Is there a bond in the 1sσ state of an electron and the charges 1 and 2/3?

An electron in ℝ³ has H = −½Δ − 1/r_A − 2/(3r_B) in atomic units, with A and B fixed R apart. In ξ = (r_A+r_B)/R and η = (r_B−r_A)/R, the level that becomes 1s in the united atom, 1sσ, has axial angular momentum m = 0, no node in ξ and no node in η. With its energy E(R), does W = E + 2/(3R) have a well, or dip under its limit at infinite R?

Bounds are rounded outwards (lower ones down, upper ones up), with the well's depth and R²E rounded down, distances after "good to" up, and chords' coefficients to the nearest. The percentage comes from the printed numbers.

At large R, 1sσ becomes A's n = 1 parabolic state with n₁ = 0, n₂ = 0, at −1/2. There W ≈ −1/2 − 1/R⁴ (uncertified), which attracts at long range through the induced dipole.

With E = −2p²/R², 2r_Ar_B(H−E) is the sum of X = −∂(ξ²−1)∂ + p²(ξ²−1) − (5/3)Rξ on ξ > 1 and Y = −∂(1−η²)∂ + p²(1−η²) − (1/3)Rη on |η| < 1. X's lowest eigenvalue α and Y's lowest β grow with p and cancel at the level, so 1sσ lies above a trial energy exactly when α + β > 0 there. On Laguerre and Legendre series, X and Y are diagonal plus a sum of squares. Dropping the squares beyond a cut gives exact floors under α and β, and zeroing the coefficients beyond it gives ceilings.
An uncertified scan of the curve suggests three distances, and their energies the trial value W = −0.524, where p² = (1/3)R + 0.262R²:
R = 1.5, p² ≈ 1.0895: α ≥ −0.62 and β ≥ 0.65, so α + β ≥ 0.03.
R = 2, p² ≈ 1.7147: α ≤ −0.998 and β ≤ 0.994, so α + β ≤ −0.004.
R = 2.5, p² ≈ 2.4708: α ≥ −1.363 and β ≥ 1.365, so α + β ≥ 0.002.
So W is under −0.524 at 2 but above it at 1.5 and 2.5, and has a minimum between. Shorter cuts at N Laguerre and L Legendre terms show how many that takes:
N | L | W(1.5) ≥ | W(2) ≤ | W(2.5) ≥ | well? | time
2 | 2 | −0.9835 | −0.5092 | −1.2021 | undecided | 4 ms
2 | 4 | −0.5090 | −0.5254 | −0.5280 | undecided | 4 ms
2 | 6 | −0.5084 | −0.5254 | −0.5234 | yes | 4 ms
3 | 6 | −0.5081 | −0.5255 | −0.5233 | yes | 4 ms

Closer triples narrow it. W(2.1) is at least 0.00034 under W(2) and 0.00017 under W(2.2). W(2.12) is at least 2.4×10⁻⁶ under W(2.1) and 1.7×10⁻⁵ under W(2.14). W(2.112) is at least 1.3×10⁻⁷ under W(2.11) and 6.3×10⁻⁸ under W(2.114). So a minimum lies within 0.002 of 2.112, where W ≤ −0.52586.

Here are more enclosures along 1sσ. The kinetic energy T, and W's slope, which the virial theorem gives as −(W+T)/R from unrounded values, are uncertified.
R | E | W + 1/2 | T | slope
1.3 | [−0.9990, −0.9989] | [0.0138, 0.0140] | 0.678 | −0.15
1.7 | [−0.9116, −0.9115] | [−0.0195, −0.0193] | 0.584 | −0.038
2.1 | [−0.8434, −0.8433] | [−0.0260, −0.0258] | 0.527 | −0.0006
2.6 | [−0.7785, −0.7784] | [−0.0221, −0.0219] | 0.490 | 0.012
3.4 | [−0.7081, −0.7080] | [−0.0121, −0.0119] | 0.475 | 0.011
5.3 | [−0.6277, −0.6276] | [−0.0020, −0.0018] | 0.493 | 0.0017
8 | [−0.5837, −0.5836] | [−0.0004, −0.0002] | 0.499 | 0.0002

To cover the gaps between these points, note that the product RE falls as R grows, with slope −T. So a floor under E at R keeps W ≥ −0.55 inwards as far as (RE + 2/3)/(−0.55):
E(8) ≥ −0.584 gives RW ≥ −4.672 + 2/3, good to 7.29.
E(7.29) ≥ −0.592 gives RW ≥ −4.31568 + 2/3, good to 6.64.
E(6.64) ≥ −0.602 gives RW ≥ −3.99728 + 2/3, good to 6.06.
E(6.06) ≥ −0.612 gives RW ≥ −3.70872 + 2/3, good to 5.54.
E(5.54) ≥ −0.622 gives RW ≥ −3.44588 + 2/3, good to 5.06.
E(5.06) ≥ −0.635 gives RW ≥ −3.2131 + 2/3, good to 4.63.
E(4.63) ≥ −0.648 gives RW ≥ −3.00024 + 2/3, good to 4.25.
E(4.25) ≥ −0.663 gives RW ≥ −2.81775 + 2/3, good to 3.92.
E(3.92) ≥ −0.678 gives RW ≥ −2.65776 + 2/3, good to 3.63.
E(3.63) ≥ −0.694 gives RW ≥ −2.51922 + 2/3, good to 3.37.
In all, 33 steps reach 0, the shortest 0.085 long at R = 1.92. W ≥ −0.53 takes 85 steps (0.2 s). W ≥ −0.5265 takes 211 steps (0.6 s).

As the lowest level of its symmetry, 1sσ also has a concave R²E, since in lengths scaled by R it is the minimum of expectation values that are linear in R. So its chords are floors. W ≥ −0.53 takes 11 chords, among them (coefficients rounded)
1.5 to 1.7: R²E from −2.144 to −2.635, so W ≥ 1.5385/R² − 1.78833/R ≥ −0.5197
1.7 to 2: R²E from −2.635 to −3.436, so W ≥ 1.904/R² − 2.00333/R ≥ −0.5270
2 to 2.2: R²E from −3.436 to −4.011, so W ≥ 2.314/R² − 2.20833/R ≥ −0.5269
2.2 to 2.5: R²E from −4.011 to −4.937, so W ≥ 2.77967/R² − 2.42/R ≥ −0.5268
2.5 to 3: R²E from −4.937 to −6.651, so W ≥ 3.633/R² − 2.76133/R ≥ −0.5248
The closer floor −0.52593 takes 16 chords.

So the least W for R ≤ 8 is in [−0.52593, −0.52586], a gap of 0.27% of the depth 0.0258 that comes next. 1sσ is bound by at least 0.0258 hartree (0.70 eV) against −1/2. Multiplying both charges by t, at R/t, multiplies E by t² and the repulsion by t³, so it stays bound for t < 1 + 0.0258×2.112/(2/3), which is at least 1.081.